Lehmann's bounds on three ¹Σ⁺ levels of NHe⁷⁺ at R = 0.4 bohr

Two electrons move in the continuum around fixed nuclei: N and He are a distance R apart, where R = 0.4. In atomic units Ĥ = h₁ + h₂ + 1/r₁₂, with h = −∇²/2 − 7/r_N − 2/r_He. Energies omit the nuclear repulsion, 14/0.4 = 35. The point group is C∞v, of whose rotations about the z axis only multiples of 45° are used to sort the states. In the sector ¹Σ⁺ (totally symmetric), the levels are E₀ ≤ E₁ ≤ …, with each multiplet counted once. Enclose the lowest few together.

Energy bounds are rounded outwards (lower ones and ρ down, upper ones up), and certified gaps are rounded up. Heights above E₀ and their percentages come from the printed bounds.

The states of h below −3.5 are counted by the eigenvalues above 1 of its Birman–Schwinger kernel. Expanding that in 1300 Sturmians, with a bound on the rest, shows that eigenvalue number 15 is at most 0.87, so there are only 14: 6×σ + 3×π + δ. Gaussian orbitals |i⟩ approximate those, and 5×σ + 3×π + δ more, marked °, allow for correlation. Bounds on their residuals prove h ≥ Σ eᵢ|i⟩⟨i| − 3.5(1 − P), where P projects on all 27. These are the main ones used below, with their radius about the centre of charge, their mean inverse distance from each kind of centre (which shows where they sit) and their e:

orbital | √⟨r²⟩ | ⟨1/r_N⟩ | ⟨1/r_He⟩ | e
1σ | 0.255 | 6.99 | 2.62 | −29.577
2σ | 0.570 | 2.37 | 3.24 | −11.439
3σ | 0.844 | 1.91 | 1.24 | −8.463
4σ | 1.4 | 1.02 | 1.21 | −4.802
5σ | 1.2 | 1.06 | 1.11 | −4.651
6σ | 1.8 | 0.89 | 0.67 | −3.977
7σ° | 1.2 | 1.60 | 2.48 | −1.560

Without repulsion a configuration has its bare energy, the sum of its e. A state with an electron outside P is only known to lie above −29.577 − 3.5 = −33.077, a ceiling on every bound from these orbitals. Bazley's projection restores part of the repulsion: by Cauchy–Schwarz, 1/r₁₂ is at least the operator that is (Q r₁₂ Q)⁻¹ on a set Q of configurations and 0 elsewhere, so that replacement lowers every level.

Alone in Q, a configuration is lifted by 1/⟨r₁₂⟩, which is less than its true ⟨1/r₁₂⟩, while the others stay at their bare energies. The lowest few are:

sector | configuration | bare | ⟨r₁₂⟩ | bare + 1/⟨r₁₂⟩ | ⟨1/r₁₂⟩
¹Σ⁺ | (1σ)² | −29.577 − 29.577 = −59.154 | 0.3110 | −55.94 | 4.38
¹Σ⁺ | 1σ 2σ | −29.577 − 11.439 = −41.016 | 0.5676 | −39.25 | 2.42
¹Σ⁺ | 1σ 3σ | −29.577 − 8.463 = −38.040 | 0.7823 | −36.76 | 1.80
¹Σ⁺ | 1σ 4σ | −29.577 − 4.802 = −34.379 | 1.360 | −33.64 | 1.01
¹Σ⁺ | 1σ 5σ | −29.577 − 4.651 = −34.228 | 1.156 | −33.36 | 1.06
¹Σ⁺ | 1σ 6σ | −29.577 − 3.977 = −33.554 | 1.664 | −32.95 | 0.853
¹Σ⁺ | 1σ 7σ° | −29.577 − 1.560 = −31.137 | 1.032 | −30.17 | 1.63

That projection supplies a ρ ≤ Eₙ. Take the lowest n Ritz functions ψ of K correlated Gaussians, with upper bounds λ and residuals r = (Ĥ − λ)ψ. If their matrix of (Ĥ − x)(Ĥ − ρ) has k negative eigenvalues, then at least k levels lie between x and ρ, so Eₙ₋ₖ > x. That is Lehmann's bound. Even with half its kinetic energy, h is certified to stay above −55. So with T the electrons' kinetic energy and any s > 0, Ĥ + c ≥ (T + s)/2 for c = 110 + s/2. Dividing the product by Ĥ + c gives a weighted bound, in which (ρ + c)μ takes the place of ‖r‖² when x is near λ, for a certified μ ≥ 2⟨r|(T + s)⁻¹|r⟩. For comparison, "one by one" estimates the gap from applying that to single functions from the top down, each taking as its ρ the better of the result for the level above and Bazley's bound on it.

¹Σ⁺ has 11·12/2 (σ⊗σ) + 6·7/2 (π⊗π) + 2·3/2 (δ⊗δ) = 90 configurations. With Q made from the lowest orbitals:

orbitals | size of Q | E₀ ≥ | E₁ ≥ | E₂ ≥ | E₃ ≥
1 | 1 | −55.939 | −41.016 | −38.040 | −34.379
2 | 3 | −55.880 | −39.212 | −38.040 | −34.379
4 | 4 | −55.868 | −39.208 | −38.040 | −34.379
5 | 7 | −55.795 | −39.205 | −36.698 | −34.379
7 | 16 | −55.781 | −39.133 | −36.694 | −33.602
14 | 28 | −55.758 | −39.129 | −36.637 | −33.601
20 | 52 | −55.639 | −38.994 | −36.534 | −33.507
27 | 90 | −55.203 | −38.821 | −36.402 | −33.448

Take n = 3, ρ = −33.45, s = 20 and c = 120. In brackets is each Ritz value's gap to its weighted lower bound, with both rounded outwards:

K | λ₀ | λ₁ | λ₂ | seconds
12 | −54.765 (1.715) | −38.262 (13.783) | −36.059 (13.684) | 0.6
24 | −54.884 (0.376) | −38.620 (3.280) | −36.294 (2.681) | 1.1
48 | −54.917 (0.047) | −38.705 (0.384) | −36.339 (0.415) | 2.4
96 | −54.9216 (0.0049) | −38.713 (0.031) | −36.345 (0.046) | 6.4
192 | −54.92204 (0.00040) | −38.7144 (0.0044) | −36.3460 (0.0053) | 19
384 | −54.922074 (0.000044) | −38.71457 (0.00054) | −36.34613 (0.00076) | 79

At K = 384, the certified gaps compare with the estimates from the matrix's diagonal alone:

level | ‖r‖²/(ρ − λ) | unweighted gap | μ(ρ + c)/(ρ − λ) | weighted gap | one by one
E₀ | 13.3/21.472074 ≈ 0.62 | 0.63 | 1.07×10⁻⁵·86.55/21.472074 ≈ 4.3×10⁻⁵ | 0.000044 | 5.4×10⁻⁵
E₁ | 11.6/5.26457 ≈ 2.2 | 3.7 | 3.27×10⁻⁵·86.55/5.26457 ≈ 0.00054 | 0.00054 | 0.0012
E₂ | 17.5/2.89613 ≈ 6.0 | 4.6 | 2.51×10⁻⁵·86.55/2.89613 ≈ 0.00075 | 0.00076 | 0.00075

level | leading configurations (uncertified) | best enclosure | height above E₀
E₀ | (1σ)² over 99% | [−54.922118, −54.922074] | —
E₁ | 1σ 2σ 98% | [−38.71511, −38.71457] | [16.206964, 16.207548] (±0.0018%)
E₂ | 1σ 3σ 97% | [−36.34689, −36.34613] | [18.575184, 18.575988] (±0.0022%)